A moment bootstrap for the ionic Hubbard model on the square lattice at n = 1/3

Spin-½ electrons move on an infinite two-dimensional lattice with sites A and B in each cell. Each cell's bonds, with the far end's cell offset in brackets, are A–B, B–A(1,0), B–A(0,1), B–A(1,1). Each site has four bonds.

  H = −Σ_bonds t T_ij + Σ_sites [U d_i + ε n_i],

with T_ij = Σ_σ (c†_iσ c_jσ + h.c.), n_i = n_i↑ + n_i↓ and d_i = n_i↑ n_i↓. Here t = 1 and U = 6; ε = 1 on A; ε = −1 on B. There are n = 1/3 electrons per site, or 2/3 per cell, and e is the ground-state energy per site. Which families of operators raise the lower bound on e most?

Bounds on e are rounded outwards (lower ones down, upper ones up). Gaps and percentages come from the rounded bounds.

For any operators O_a, the matrix ⟨O_a† O_b⟩ is positive semidefinite. The expectation values (moments) of a ground state averaged over the symmetries of H obey this. So the least energy of all symmetric moments that do, and that have the given density, is a lower bound, which a sum of squares certifies. Sites are named by position, so B10 is site B of cell (1,0). The equations of motion
  [c↑(A11), H] = −[c↑(B00) + c↑(B01) + c↑(B10) + c↑(B11)] + c↑(A11) + 6 n↓(A11) c↑(A11),
  [c↑(B00), H] = −[c↑(A00) + c↑(B00) + c↑(A01) + c↑(A10) + c↑(A11)] + 6 n↓(B00) c↑(B00)
suggest which O to try.

Positive density matrices on single bonds, kept throughout, give e ≥ −1.3744. At that optimum the amplitudes g = ⟨c†_i↑ c_j↑⟩ around site A have Σg² = 4 × 0.162² ≈ 0.105, within Pauli's limit ⟨n↑⟩(1 − ⟨n↑⟩) = 0.126 × 0.874 ≈ 0.110. Operators are taken from windows: those of radius 0 to 2, counted in bonds, around the sites A00 B00 A01 hold 3, 10 and 21 sites. Taking as O every c_i and c†_i in the largest window gives −1.1264. That optimum has Σg² = 4 × 0.1287² ≈ 0.066. The site is empty, spin up, spin down or doubly occupied with probabilities 0.764, 0.118, 0.118 and 0, for which Cauchy–Schwarz allows 0.118(√0.764 + √0)² ≈ 0.090. Adding b_iσ = (2n_i,−σ − 1)c_iσ gives −1.0704. With windows of radius 0, 1 and 2 this bound is −1.3744, −1.1041 and −1.0704.

Upper bounds come from trial states. Uncorrelated sites, filled at random so as to minimize just the on-site terms, have energy −1/3. A Hartree–Fock state in a doubled cell (local spins up to 0.18, hardly any net spin) gives e ≤ −0.8972. Separate strips holding 7/8 of the bonds, in matrix-product states of bond dimension 120, give e ≤ −0.9090. A gap is the distance from a lower bound to −0.9090, relative to the energy −1/3 + 0.9090 ≈ 0.5757 gained over the uncorrelated sites.

Each round now tries every remaining family and keeps the best. One-site operators fill the window of radius 2, and the others that of radius 1, which has 12 bonds. Here a pair i, j is a bond; a triple i, j, k is any three connected sites; l is two bonds from i; ñ_i = n_i − 1; S is the spin. Adjoints and all spin components are included. The 4-site ρ is the density matrix of the sites B00 A01 B01 A11. A ground state also has ⟨[H, O]⟩ = 0, which is tried for number-conserving O of low degree whose equation needs no new moments. Trials above a size limit were skipped. Each entry is the rise of the rounded lower bound, in percent of the distance 0.1614 from −1.0704 to the upper bound, and 0 stands for anything under 0.05.
family | new moments at first | round 1 | round 2 | round 3 | round 4 | round 5 | round 6
{n_i, n_i², S_i, c†_i c_j} | 194 | 0 | 0.2 | 0.1 | 0 | not tried | not tried
{c_i c_i, c_i c_j} | 68 | 0 | 0 | 0 | 0 | 0.3 | kept
ñ_i c_j | 139 | 9.9 | 1.1 | 0.6 | 0.2 | not tried | not tried
S_i c_j | 172 | 16.4 | kept | kept | kept | kept | kept
c†_i c_j c_j | 139 | 0.7 | 0.7 | 0.6 | 0.2 | kept | kept
S_i S_j | 37 | 0 | 0 | 0 | 0 | 0 | 0
S_i b_j | 172 | 11.0 | 0.5 | 0.7 | kept | kept | kept
c_i c_j c_k | 346 | 0 | 0 | 0 | 0 | not tried | not tried
S_i c_l | 312 | 5.0 | 1.9 | kept | kept | kept | kept
4-site ρ | 288 | 0.4 | 0.8 | 0.4 | 0.1 | not tried | not tried
⟨[H, O]⟩ = 0 | 0 | 0.3 | 0.3 | 0.1 | 0.1 | 0.2 | 0.3
Most of what S_i b_j offered in round 1 is also supplied by S_i c_j. Most of what ñ_i c_j offered in round 1 is also supplied by S_i c_j.

In the ladder each row adds to those above it. The last columns are some uncertified means at one optimum. Sums and limits use their unrounded values.
added | moments | largest matrix | seconds for this solve alone | lower bound | gap | d_i on A | n_i on A | d_i on B | T_ij | S_i·S_j | Σg² | its Cauchy–Schwarz limit
bonds only | 14 | 4 | <0.1 | −1.3744 | 81% | 0.000 | 0.252 | 0.000 | 0.647 | 0.000 | 0.105 | 0.094
c_i | 32 | 21 | <0.1 | −1.1264 | 38% | 0.000 | 0.236 | 0.000 | 0.515 | −0.010 | 0.066 | 0.090
b_i | 73 | 42 | <0.1 | −1.0704 | 28% | 0.001 | 0.235 | 0.003 | 0.491 | −0.054 | 0.060 | 0.095
S_i c_j | 245 | 66 | 0.2 | −1.0440 | 23% | 0.004 | 0.233 | 0.007 | 0.489 | −0.014 | 0.060 | 0.100
S_i c_l | 701 | 100 | 2 | −1.0409 | 23% | 0.004 | 0.235 | 0.008 | 0.490 | −0.022 | 0.060 | 0.101
S_i b_j | 1151 | 124 | 5 | −1.0397 | 23% | 0.005 | 0.235 | 0.009 | 0.490 | −0.022 | 0.060 | 0.101
c†_i c_j c_j | 1496 | 148 | 7 | −1.0393 | 23% | 0.005 | 0.234 | 0.009 | 0.490 | −0.022 | 0.060 | 0.101
{c_i c_i, c_i c_j} | 1548 | 148 | 8 | −1.0388 | 23% | 0.005 | 0.234 | 0.009 | 0.490 | −0.022 | 0.060 | 0.101
⟨[H, O]⟩ = 0 | 1548 | 148 | 8 | −1.0383 | 22% | 0.005 | 0.235 | 0.009 | 0.491 | −0.022 | 0.060 | 0.101

From the bound −1.0383 after round 6, leaving out c_i costs 0.0827; b_i costs 0.0100; S_i c_j costs 0.0073; S_i c_l costs 0.0032; c†_i c_j c_j costs 0.0012; {c_i c_i, c_i c_j} costs 0.0007; ⟨[H, O]⟩ = 0 costs 0.0005; S_i b_j costs 0.0003.

The gap 0.1293 of the best bound splits among the terms of H by the difference of their uncertified means:
term | coefficient per site | mean in the bound | in the best trial state | part of the gap
d_i on A | 3 | 0.00474 | 0.00445 | −0.0009
n_i on A | 0.5 | 0.23473 | 0.21769 | −0.0085
d_i on B | 3 | 0.00923 | 0.00899 | −0.0007
n_i on B | −0.5 | 0.43194 | 0.44898 | −0.0085
T_ij | −2 | 0.49080 | 0.41684 | 0.1479

Result: −1.0383 ≤ e ≤ −0.9090, a gap of 22%. The best mean-field energy found, −0.8972, is too high by 0.0118 to 0.1411.